Positive operators on two qubits: is AB + BA ≥ 0?

X, Y, Z are Pauli matrices, and a string is a product of them. Show that A and B are nonnegative, and decide whether AB + BA ≥ 0, as it would be for numbers.
  (a) A = 4 − 3Z₁ − Z₁Z₂; B = 7 − 4X₁X₂ − 3Z₁X₂ − 2Y₁Y₂
  (b) A = 4 + 3Z₁ + Z₁Z₂; B = 8 + 4X₁X₂ + Z₁X₂ − 3Y₁Y₂
  (c) A = 3 − 2Z₁ + Z₁Z₂; B = 4 − X₁X₂ + 2Z₁X₂ − Y₁Y₂
  (d) A = 7 + 3Z₁ + 4Z₁Z₂; B = 5 − X₁X₂ + 3Z₁X₂ − Y₁Y₂

Bounds are rounded outwards (lower ones down, upper ones up).

(a) A sum Σ aP of mutually anticommuting strings squares to Σ a², so it is at least −√(Σ a²). Splitting the terms into such groups,
  −3Z₁ − Z₁Z₂ ≥ −4 (term by term)
and A ≥ 0. Likewise
  −4X₁X₂ − 3Z₁X₂ ≥ −√(16 + 9) = −5
  −2Y₁Y₂ ≥ −2
and B ≥ 0. If A and B commuted, that would settle it. But AB − BA = 24iY₁X₂ − 12iX₁Y₂ + 6iY₂.

Anticommuting pairs drop out of the symmetric product: AB + BA = 56 + 18X₂ − 42Z₁ − 24Y₁Y₂ − 36X₁X₂ − 14Z₁Z₂ − 24Z₁X₂. The question is whether M = AB + BA = 56 + 2H is nonnegative, where H = 9X₂ − 21Z₁ − 12Y₁Y₂ − 18X₁X₂ − 7Z₁Z₂ − 12Z₁X₂.

Take the state (unnormalized, with Z = 1 on ↑):
  2|↑↑⟩ + 5|↑↓⟩ + 3|↓↑⟩ − |↓↓⟩ on sites 1 and 2, with ⟨Z₁⟩ = 19/39, ⟨X₂⟩ = 14/39, ⟨X₁X₂⟩ = ⟨Z₁X₂⟩ = 2/3, ⟨Y₁Y₂⟩ = 34/39, ⟨Z₁Z₂⟩ = −29/39
This gives ⟨H⟩ = 9·(14/39) − 21·(19/39) − 12·(34/39) − 18·(2/3) − 7·(−29/39) − 12·(2/3) = −1258/39 ≤ −32.2564. Then ⟨M⟩ = 56 + 2·(−1258/39) = −332/39 ≤ −8.5128, so the inequality is false. M's least eigenvalue (uncertified) is about −8.599.

(b) Grouping the terms,
  3Z₁ + Z₁Z₂ ≥ −4 (term by term)
and A ≥ 0. Likewise
  4X₁X₂ + Z₁X₂ ≥ −√(16 + 1) = −√17
  −3Y₁Y₂ ≥ −3
and B ≥ 5 − √17 ≥ 0.87. But AB − BA = 24iY₁X₂ + 18iX₁Y₂ + 2iY₂.

Now AB + BA = 64 + 6X₂ + 48Z₁ − 32Y₁Y₂ + 38X₁X₂ + 16Z₁Z₂ + 8Z₁X₂. The question is whether M = AB + BA = 64 + 2H is nonnegative, where H = 3X₂ + 24Z₁ − 16Y₁Y₂ + 19X₁X₂ + 8Z₁Z₂ + 4Z₁X₂.

Take the state:
  |↑↑⟩ − |↓↑⟩ − 2|↓↓⟩ on sites 1 and 2, with ⟨Z₁⟩ = ⟨X₁X₂⟩ = ⟨Z₁X₂⟩ = −2/3, ⟨X₂⟩ = ⟨Y₁Y₂⟩ = ⟨Z₁Z₂⟩ = 2/3
This gives ⟨H⟩ = 3·(2/3) + 24·(−2/3) − 16·(2/3) + 19·(−2/3) + 8·(2/3) + 4·(−2/3) = −104/3 ≤ −34.6666. Then ⟨M⟩ = 64 + 2·(−104/3) = −16/3 ≤ −5.3333, so the inequality is false. M's least eigenvalue is about −5.657.

(c) Grouping the terms,
  −2Z₁ + Z₁Z₂ ≥ −3 (term by term)
and A ≥ 0. Likewise
  −X₁X₂ + 2Z₁X₂ ≥ −√(1 + 4) = −√5
  −Y₁Y₂ ≥ −1
and B ≥ 3 − √5 ≥ 0.76. But AB − BA = 4iY₁X₂ − 4iX₁Y₂ + 4iY₂.

Now AB + BA = 24 − 8X₂ − 16Z₁ − 4Y₁Y₂ − 4X₁X₂ + 8Z₁Z₂ + 12Z₁X₂. The question is whether M = AB + BA = 24 + 4H is nonnegative, where H = −2X₂ − 4Z₁ − Y₁Y₂ − X₁X₂ + 2Z₁Z₂ + 3Z₁X₂.

Take the state:
  |↑↑⟩ − 6|↑↓⟩ − 2|↓↑⟩ − |↓↓⟩ on sites 1 and 2, with ⟨Z₁⟩ = 16/21, ⟨X₂⟩ = −4/21, ⟨X₁X₂⟩ = 11/21, ⟨Y₁Y₂⟩ = 13/21, ⟨Z₁X₂⟩ = −8/21, ⟨Z₁Z₂⟩ = −19/21
This gives ⟨H⟩ = −2·(−4/21) − 4·(16/21) − 13/21 − 11/21 + 2·(−19/21) + 3·(−8/21) = −142/21 ≤ −6.7619. Then ⟨M⟩ = 24 + 4·(−142/21) = −64/21 ≤ −3.0476, so the inequality is false. M's least eigenvalue is about −3.174.

(d) Grouping the terms,
  3Z₁ + 4Z₁Z₂ ≥ −7 (term by term)
and A ≥ 0. Likewise
  −X₁X₂ + 3Z₁X₂ ≥ −√(1 + 9) = −√10
  −Y₁Y₂ ≥ −1
and B ≥ 4 − √10 ≥ 0.83. But AB − BA = −6iY₁X₂ + 6iX₁Y₂ + 24iY₂.

Now AB + BA = 70 + 18X₂ + 30Z₁ − 6Y₁Y₂ − 6X₁X₂ + 40Z₁Z₂ + 42Z₁X₂. The question is whether M = AB + BA = 70 + 2H is nonnegative, where H = 9X₂ + 15Z₁ − 3Y₁Y₂ − 3X₁X₂ + 20Z₁Z₂ + 21Z₁X₂.

Take the state:
  |↑↑⟩ − 2|↑↓⟩ − 7|↓↑⟩ − 2|↓↓⟩ on sites 1 and 2, with ⟨Z₁⟩ = ⟨Z₁Z₂⟩ = −24/29, ⟨X₂⟩ = ⟨X₁X₂⟩ = 12/29, ⟨Y₁Y₂⟩ = 16/29, ⟨Z₁X₂⟩ = −16/29
This gives ⟨H⟩ = 9·(12/29) + 15·(−24/29) − 3·(16/29) − 3·(12/29) + 20·(−24/29) + 21·(−16/29) = −1152/29 ≤ −39.7241. Then ⟨M⟩ = 70 + 2·(−1152/29) = −274/29 ≤ −9.4482, so the inequality is false. M's least eigenvalue is about −9.592.